Metropolis dynamics of the ferromagnetic Ising chain in a field

Each site of an infinite chain has a spin + or −. A configuration's weight has a factor 2 for each pair of equal neighbours and 3 for each + spin. Each site flips at the rate min(1, new weight/old weight). Bound the generator's gap Δ in equilibrium.

All bounds are rounded outwards (lower ones down, upper ones up), and the certificate's g − Σa is rounded down. The percentage width comes from the printed bounds, as does the percentage after “at least”, which is rounded down.

Minus the generator is H = Σhᵢ, where hᵢ flips site i (the dot), and is a projector times the sum g of its two rates:
context | + → − | − → + | g
+·+ | 1/12 | 1 | 13/12
+·− −·+ | 1/3 | 1 | 4/3
−·− | 1 | 3/4 | 7/4

Path coupling gives Δ ≥ κ if a one-site difference between two copies always heals faster, by κ, than it spreads. It spreads to a neighbour at the difference of that neighbour's two flip rates. The worst contexts, one for each net rate:
context | healing rate | spreading rates at offsets −1,1 | net
+−·+− | 4/3 | 0, 2/3 | 2/3
++·++ | 13/12 | 1/4, 1/4 | 7/12
−+·−− | 4/3 | 2/3, 1/4 | 5/12
++·+− | 13/12 | 1/4, 2/3 | 1/6
−+·+− | 13/12 | 2/3, 2/3 | −1/4
So it fails.

On 2 free sites (in parentheses) between fixed ones, the nonzero blocks of H are
+(++,+−,−+,−−)+: [[2,−1,−1,0], [−12,16,0,−4], [−12,0,16,−4], [0,−12,−12,24]]/12, characteristic polynomial x(3x − 4)(18x² − 63x + 43), eigenvalues 0, (21 − √97)/12, 4/3, (21 + √97)/12
+(++,+−,−+,−−)− (and 1 more with this spectrum): [[5,−4,−1,0], [−12,16,0,−4], [−12,0,24,−12], [0,−12,−9,21]]/12, characteristic polynomial x(144x³ − 792x² + 1313x − 660), eigenvalues 0, 0.971, 1.63, 2.90
−(++,+−,−+,−−)−: [[8,−4,−4,0], [−12,24,0,−12], [−12,0,24,−12], [0,−9,−9,18]]/12, eigenvalues 0, 1, 2, 19/6

On 3 free sites, the slowest blocks of H are
+(+++,++−,+−+,+−−,−++,−+−,−−+,−−−)+: [[3,−1,−1,0,−1,0,0,0], [−12,17,0,−4,0,−1,0,0], [−12,0,20,−4,0,0,−4,0], [0,−12,−12,28,0,0,0,−4], [−12,0,0,0,17,−1,−4,0], [0,−12,0,0,−12,36,0,−12], [0,0,−12,0,−12,0,28,−4], [0,0,0,−12,0,−9,−12,33]]/12, eigenvalues 0, 0.853, (45 − √313)/24, 1.46, 2.07, …
−(+++,++−,+−+,+−−,−++,−+−,−−+,−−−)−: [[9,−4,−1,0,−4,0,0,0], [−12,20,0,−4,0,−4,0,0], [−12,0,36,−12,0,0,−12,0], [0,−12,−9,33,0,0,0,−12], [−12,0,0,0,20,−4,−4,0], [0,−12,0,0,−12,36,0,−12], [0,0,−9,0,−12,0,33,−12], [0,0,0,−9,0,−9,−9,27]]/12, characteristic polynomial x(12x − 17)(x − 3)(576x⁵ − 7728x⁴ + 38892x³ − 90925x² + 97379x − 37114), eigenvalues 0, 0.843, 17/12, 1.88, 2.42, …

A short certificate, checked exactly, is M = {h₁,h₂} + ΣᵢΣ_P aᵢ(P) g(P) Pᵢ ≥ 0, where h = Σg(P) P, with one projector P for each context:
context | g | a₁, a₂ | g − Σa
+·+ | 13/12 | 0.2, 0.21 | 0.673
+·− | 4/3 | 0.2, 0.46 | 0.673
−·+ | 4/3 | 0.45, 0.21 | 0.673
−·− | 7/4 | 0.55, 0.53 | 0.67
The anticommutators have total weight 1 at distance 1, as in H², and farther terms commute and have products ≥ 0. So the translates of M add up to at most H² − 0.67H, and Δ ≥ 0.67.

The transfer matrix on +, − is [[6,1], [3,2]]. From x² − 8x + 9 = 0 its top eigenvalue is 4 + √7, with left vector (1, 0.2153) and right (1, 0.6458). Unrounded, these give P(++) = 0.793, P(+−) = 0.085, P(−+) = 0.085, P(−−) = 0.037.

Upper bounds. A test function Σₓe^(ikx)uₓ gives Δ ≤ f/S, its Dirichlet form over its variance, per site. Below, [w] is 1 where the string w occurs and 0 elsewhere. For u = spin at k = 0, f sums probability × rate × |change|² over one direction of each move that contributes: +(−→+) 0.0853 × 1 × 4; −(−→+)+ 0.0257 × 1 × 4; −(−→+)− 0.0111 × 3/4 × 4. S is the Fourier sum of the covariances at all distances, and both come from unrounded values. The best few distinct bounds from each length of string, with k the best multiple of π/2 or π/3 for each u:
u | mean | covariance at distance 0, 1, … | k | S | f | Δ ≤
spin | 0.756 | 0.429, 0.0873, 0.0178 | 0 | 0.648 | 0.477 | 0.737
[++] | 0.793 | 0.164, 0.0873, 0.0178 | 0 | 0.384 | 0.290 | 0.756
[+−] | 0.0853 | 0.0780, −0.00728, −0.00148 | 0 | 0.0598 | 0.0679 | 1.14
[+++] | 0.716 | 0.204, 0.134, 0.0712 | 0 | 0.650 | 0.526 | 0.810
[++−] | 0.0770 | 0.0711, −0.00593, −0.00593 | 0 | 0.0443 | 0.0542 | 1.23
[++++] | 0.646 | 0.229, 0.166, 0.109, 0.0580 | 0 | 0.925 | 0.793 | 0.858
Optimizing u on 2, 3, 4, 7, 9 sites (2, 4, 8, 64, 256 parameters, 0.6 s) gives Δ ≤ 0.7233, 0.72235, 0.722246, 0.722234, 0.722234 at k = 0.

Lower bounds. Let εₘ be the least nonzero level of m consecutive terms with the worst fixed boundary. Terms more than 1 apart commute, so their products are ≥ 0, and ‖h‖ ≤ 7/4. Squaring the block and adding its translates, as Knabe did, then gives Δ ≥ (mεₘ − 7/4)/(m − 1). Gosset and Mozgunov's weights j(m + 1 − j) on the terms give (75/77)(ε₈ − 7/60) at m = 8. More flexibly, a semidefinite program makes Σᵢⱼhᵢhⱼ/(m − |i − j|) − γΣhᵢ/m + Y⊗1 − 1⊗Y ≥ 0 on the block, where Y acts on the excited states of m − 1 terms, within each class of strings that they connect. Over all translates Y cancels and only distant products are missing, so H² ≥ γH and Δ ≥ γ.
m | largest matrix | εₘ ≥ | that boundary | Knabe | Gosset–Mozgunov | unknowns in Y | γ | seconds
2 | 4 | 0.9292 | +…+ | 0.1084 | 0.1084 | 4 | 0.679 | 0.02
3 | 8 | 0.8427 | −…− | 0.389 | 0.441 | 24 | 0.7154 | 0.03
4 | 16 | 0.7902 | −…− | 0.470 | 0.524 | 112 | 0.7211 | 0.04
5 | 32 | 0.7669 | −…− | 0.521 | 0.565 | 480 | 0.722133 | 0.1
6 | 64 | 0.7544 | −…− | 0.555 | 0.587 | 1984 | 0.722221 | 3
7 | 128 | 0.7468 | −…− | 0.5796 | 0.600 | – | not run | 0.05
8 | 256 | 0.7417 | −…− | 0.597 | 0.608 | – | not run | 0.2

What mattered at m = 6. Each version of that inequality is limited by a worst block state (uncertified), whose products at distance 0, 1, … add up to about the best γ, in units of its energy. With Y = 0 it has 5, 18, 27, 27, 18, 5% of its energy on successive terms, whereas Y forces equal shares.
version | % of its energy in the leading contexts | products by distance | γ
Y = 0 | +·+: 45.0, +·−: 24.5, −·+: 24.5, −·−: 6.0 | 1.246, −0.593, 0.004, 0.0003, ≈0, ≈0 | 0.657
no products beyond distance 1 | +·+: 47, +·−: 23, −·+: 23, −·−: 7 | 1.246, −0.554 | 0.692
full | +·+: 63, +·−: 17, −·+: 17, −·−: 3 | 1.186, −0.466, 0.002, 0.0002, ≈0, ≈0 | 0.722221

So 0.722221 ≤ Δ ≤ 0.722234, a width of 0.0018% of the upper bound. The level ε₈ exceeds Δ by at least 2.6%.